Weighted Anderson clusters for the spin-(½, 3/2, ½) Heisenberg chain of linked triangles

Each cell n ∈ ℤ has spins aₙ, bₙ and cₙ of lengths ½, 3/2 and ½ (ħ = 1), and

H = Σₙ [aₙ·bₙ + bₙ·cₙ + aₙ·cₙ + 1.5 cₙ·aₙ₊₁].

Bound the ground-state energy per cell, e, by sharing each coupling among its copies in a finite cluster, equally and then optimally.

Gaps come from the printed, rounded bounds.

If the translates of K add up to H, then e is at least K's lowest level. All bounds are verified and rounded outwards. On the consecutive sites a₁, b₁, c₁, a₂ (written a₁…a₂), equal shares give

K = a₁·b₁ + b₁·c₁ + a₁·c₁ + (3/2) c₁·a₂.

For total spin 1, with a₁ + b₁ and a₁ + b₁ + c₁ of lengths (1, ½), (1, 3/2) or (2, 3/2), the matrix is [[−19/8, √2/2, 0], [√2/2, −11/8, 0], [0, 0, −3/8]]. The sectors of K begin at −1.875 for total spin 0 (1 multiplet), −(15 + 4√3)/8 ≈ −2.74103 for 1 (3), −1.198 for 2 (3) and 2.125 for 3 (1). So e ≥ −2.742.

On a₁…b₂, equal shares give

K = (1/2) (a₁·b₁ + a₂·b₂) + b₁·c₁ + a₁·c₁ + (3/2) c₁·a₂.

The sectors of K begin at −2.6081 for total spin ½ (6 multiplets), −2.474 for 3/2 (8), −1.939 for 5/2 (7), −1.275 for 7/2 (4) and 2.125 for 9/2 (1). The lowest is a root of 512λ³ + 1600λ² + 696λ + 15. So e ≥ −2.609.

The lowest multiplet has ⟨a₁·b₁⟩ = −1.25 and ⟨a₂·b₂⟩ = −1.08. To first order, moving part of a positive coupling to a copy with a higher mean raises the level. Optimizing and rounding gives

K = 0.26 a₁·b₁ + 0.74 a₂·b₂ + b₁·c₁ + a₁·c₁ + 1.5 c₁·a₂.

The sectors of K begin at −2.573 for total spin ½, −2.479 for 3/2, −2.302 for 5/2, −1.343 for 7/2 and 2.125 for 9/2. So e ≥ −2.573.

Matrix-product states of bond dimension χ give e ≤ −2.461 (χ = 2), −2.508 (χ = 4), −2.520 (χ = 8) and −2.521 (χ = 16 to 48). For 11 of the 20 clusters tried, picked by their results, the table has the lower bound with equal shares, that level's total spin, and the bound with optimized shares. A gap is the distance to −2.521 as a fraction of |e| ≈ 2.521.

cluster | spins | states | equal shares | total spin | gap | optimized | gap | time
a₁…a₂ | 4 | 32 | −2.742 | 1 | 8.8% | −2.742 | 8.8% | 0.01 s
c₁…a₃ | 5 | 64 | −2.573 | 3/2 | 2.1% | −2.573 | 2.1% | 0.01 s
b₁…a₃ | 6 | 256 | −2.686 | 0 | 6.5% | −2.573 | 2.1% | 0.04 s
b₁…b₃ | 7 | 1024 | −2.545 | 3/2 | 0.95% | −2.541 | 0.79% | 0.04 s
c₁…a₄ | 8 | 1024 | −2.585 | 0 | 2.5% | −2.557 | 1.4% | 0.1 s
a₁…b₃ | 8 | 2048 | −2.572 | 1 | 2.0% | −2.536 | 0.60% | 0.2 s
b₁…c₃ | 8 | 2048 | −2.572 | 1 | 2.0% | −2.536 | 0.60% | 0.2 s
a₁…c₃ | 9 | 4096 | −2.631 | ½ | 4.4% | −2.534 | 0.52% | 0.3 s
b₁…b₄ | 10 | 16384 | −2.545 | 0 | 0.95% | −2.535 | 0.56% | 2 s
a₁…a₄ | 10 | 8192 | −2.600 | 1 | 3.1% | −2.533 | 0.48% | 0.6 s
c₁…a₅ | 11 | 16384 | −2.567 | 3/2 | 1.8% | −2.532 | 0.44% | 1 s

So −2.532 ≤ e ≤ −2.521. The lower bound comes from the row c₁…a₅, by a separate certificate that is not printed. Optimized, b₁…b₃ already beats the −2.545 of ten spins with equal shares. The cluster c₁…a₄, which cuts b₁·c₁, a₁·c₁ on the left and a₄·b₄, a₄·c₄ on the right, leaves an optimized gap of 0.036, which is 2.4 times the 0.015 of a₁…b₃, which cuts c₀·a₁ on the left and b₃·c₃, a₃·c₃ on the right. On a₁…b₃ optimizing gains 0.036. With the rest kept equal, reweighting aₙ·bₙ, bₙ·cₙ and aₙ·cₙ alone recovers 99.8% of the unrounded gain; cₙ·aₙ₊₁ alone, 3% (separate gains need not add up).

On c₁…a₅, the rounded shares below, listed from left to right, prove e ≥ −2.533. This cluster's −2.532 in the table above uses the shares before rounding. At the optimum, some state of the lowest level gives all copies of a term one mean. The means are uncertified.

term | copies' means at equal shares | new shares | common mean at the optimum | trial state
aₙ·bₙ | −1.00, −1.18, −1.18 | 0.11, 0.51, 0.38 | −1.123 | −1.121
bₙ·cₙ | −1.18, −1.18, −1.00 | 0.38, 0.51, 0.11 | −1.123 | −1.121
aₙ·cₙ | 0.19, 0.23, 0.19 | 0.24, 0.52, 0.24 | 0.205 | 0.204
cₙ·aₙ₊₁ | −0.46, −0.26, −0.26, −0.46 | 0.06, 0.69, 0.69, 0.06 | −0.328 | −0.322

Periodic rings have the uncertified energies per cell −2.5723 for 2 cells (below [−2.532, −2.521]), −2.4844 for 3 (above) and −2.5312 for 4 (inside).

With coupling J on cₙ·aₙ₊₁, the cluster a₁…b₂ has these rounded best shares. The upper bounds use χ ≤ 16.

J | equal-share bound | shares of aₙ·bₙ | e ≥ | e ≤
0.375 | −2.295 | 0.26, 0.74 | −2.293 | −2.279
0.75 | −2.369 | 0.26, 0.74 | −2.361 | −2.333
2.25 | −2.954 | 0.25, 0.75 | −2.879 | −2.810
3 | −3.373 | 0.25, 0.75 | −3.262 | −3.177